Keeping one direction of a positive remainder for a linear rotor in an axial field

(a) A linear rotor has H = L² + V with V = −cos θ + 2 cos³θ, in units of its rotational constant. E₀ is its lowest energy. Compare V with a solvable potential, then improve that bound by the Cauchy–Schwarz inequality.
(b) As in (a), with V = −2 cos θ + 2 cos³θ.
(c) As in (a), with V = −6 cos θ + 2 cos³θ.

Bounds are rounded outwards (lower ones down, upper ones up). Percentages come from the rounded numbers as printed.

(a) The ground state has no node, so work among functions of θ alone. Here ∇²ψ = ψ″ + ψ′ cot θ, with weight sin θ. With c = cos θ ∈ [−1, 1], V = 2c³ − c.

Without V, H₀ has the levels n(n + 1), with φ = 1 at energy e₀ = 0 and a gap Δ = 2 above it. The remainder P = V + 1 is nonnegative,
  V + 1 = 2c³ − c + 1 = (c + 1)[(c − 1)² + c²] ≥ 0
and dropping it gives E₀ ≥ −1.

Keep instead P ≥ |Pφ⟩⟨Pφ|/⟨P⟩ and H₀ ≥ e₀ + Δ(1 − |φ⟩⟨φ|). Their sum exceeds e₀ by at least the lower eigenvalue δ of a 2 × 2 matrix on the span of φ and Pφ, with trace Δ + ⟨P²⟩/⟨P⟩ and determinant Δ⟨P⟩. Averaging over the normalized measure, ⟨cⁿ⁺²⟩/⟨cⁿ⟩ = (n + 1)/(n + 3) and odd moments vanish, so ⟨c²⟩ = 1/3, ⟨c⁴⟩ = 1/5 and ⟨c⁶⟩ = 1/7. Then
  ⟨P⟩ = ⟨2c³ − c + 1⟩ = 1
  ⟨P²⟩ = ⟨4c⁶ − 4c⁴ + 4c³ + c² − 2c + 1⟩ = 4/7 − 4/5 + 1/3 + 1 = 116/105
  trace = 2 + (116/105) = 326/105 and determinant = 2
so E₀ ≥ −1 + δ = −1 + 163/105 − √((163/105)² − 2) > −0.088. From above, φ itself gives E₀ ≤ −1 + 1 = 0.

So −0.088 ≤ E₀ ≤ 0.000, a gap of 8.9% of the zero-point energy (0.986). Numerically (uncertified) E₀ ≈ −0.0144. On the same scale the lower bounds −1.000 and −0.088 miss it by 100% and 7.5%, and the upper by 1.5%. The projection recovers 93% of what dropping P lost.

(b) With c = cos θ ∈ [−1, 1], V = 2c³ − 2c.

Without V, H₀ has the levels n(n + 1), with φ = 1 at energy e₀ = 0 and a gap Δ = 2 above it. The remainder P = V + 4/5 is nonnegative,
  V + 4/5 = 2c³ − 2c + 4/5 = (c − 3/5)²(2c + 11/5) + (1/5)(c − 1/5)² ≥ 0
and dropping it gives E₀ ≥ −4/5.

Averaging over the normalized measure, ⟨cⁿ⁺²⟩/⟨cⁿ⟩ = (n + 1)/(n + 3) and odd moments vanish, so ⟨c²⟩ = 1/3, ⟨c⁴⟩ = 1/5 and ⟨c⁶⟩ = 1/7. Then
  ⟨P⟩ = ⟨2c³ − 2c + 4/5⟩ = 4/5
  ⟨P²⟩ = ⟨4c⁶ − 8c⁴ + 16c³/5 + 4c² − 16c/5 + 16/25⟩ = 4/7 − 8/5 + 4/3 + 16/25 = 496/525
  trace = 2 + (496/525)/(4/5) = 334/105 and determinant = 8/5
so E₀ ≥ −4/5 + δ = −4/5 + 167/105 − √((167/105)² − 8/5) > −0.174. From above, φ itself gives E₀ ≤ −4/5 + 4/5 = 0.

Take ψ = 1 + c/2, so that ψ′ = −(1/2) sin θ. With the same moments,
  norm = ⟨c²/4 + c + 1⟩ = 1/12 + 1 = 13/12
  kinetic = ⟨−c²/4 + 1/4⟩ = −1/12 + 1/4 = 1/6
  potential = ⟨c⁵/2 + 2c⁴ + 3c³/2 − 2c² − 2c⟩ = 2/5 − 2/3 = −4/15
and E₀ ≤ (1/6 − 4/15)/(13/12) = −6/65 < −0.092.

So −0.174 ≤ E₀ ≤ −0.092, a gap of 12% of the zero-point energy (0.661). Numerically (uncertified) E₀ ≈ −0.1090. On the same scale the lower bounds −0.800 and −0.174 miss it by 105% and 9.8%, and the upper bounds 0.000 and −0.092 by 16% and 2.6%. The projection recovers 91% of what dropping P lost.

(c) With c = cos θ ∈ [−1, 1], V = 2c³ − 6c.

Without V, H₀ has the levels n(n + 1), with φ = 1 at energy e₀ = 0 and a gap Δ = 2 above it. The remainder P = V + 4 is nonnegative,
  V + 4 = 2c³ − 6c + 4 = (1 − c)²(2c + 4) ≥ 0
and dropping it gives E₀ ≥ −4.

Averaging over the normalized measure, ⟨cⁿ⁺²⟩/⟨cⁿ⟩ = (n + 1)/(n + 3) and odd moments vanish, so ⟨c²⟩ = 1/3, ⟨c⁴⟩ = 1/5 and ⟨c⁶⟩ = 1/7. Then
  ⟨P⟩ = ⟨2c³ − 6c + 4⟩ = 4
  ⟨P²⟩ = ⟨4c⁶ − 24c⁴ + 16c³ + 36c² − 48c + 16⟩ = 4/7 − 24/5 + 12 + 16 = 832/35
  trace = 2 + (832/35)/4 = 278/35 and determinant = 8
so E₀ ≥ −4 + δ = −4 + 139/35 − √((139/35)² − 8) = −1/35 − √9521/35 > −2.817. From above, φ itself gives E₀ ≤ −4 + 4 = 0.

Take ψ = 1 + 2c + c², so that ψ′ = (−2c − 2) sin θ. With the same moments,
  norm = ⟨c⁴ + 4c³ + 6c² + 4c + 1⟩ = 1/5 + 2 + 1 = 16/5
  kinetic = ⟨−4c⁴ − 8c³ + 8c + 4⟩ = −4/5 + 4 = 16/5
  potential = ⟨2c⁷ + 8c⁶ + 6c⁵ − 16c⁴ − 34c³ − 24c² − 6c⟩ = 8/7 − 16/5 − 8 = −352/35
and E₀ ≤ (16/5 − 352/35)/(16/5) = −15/7 < −2.142.

So −2.817 ≤ E₀ ≤ −2.142, a gap of 37% of the zero-point energy (1.84). Numerically (uncertified) E₀ ≈ −2.1608. On the same scale the lower bounds −4.000 and −2.817 miss it by 100% and 36%, and the upper bounds 0.000 and −2.142 by 117% and 1.0%. The projection recovers 64% of what dropping P lost. Temple's inequality can't use this φ and this gap, because ⟨P⟩ ≥ Δ.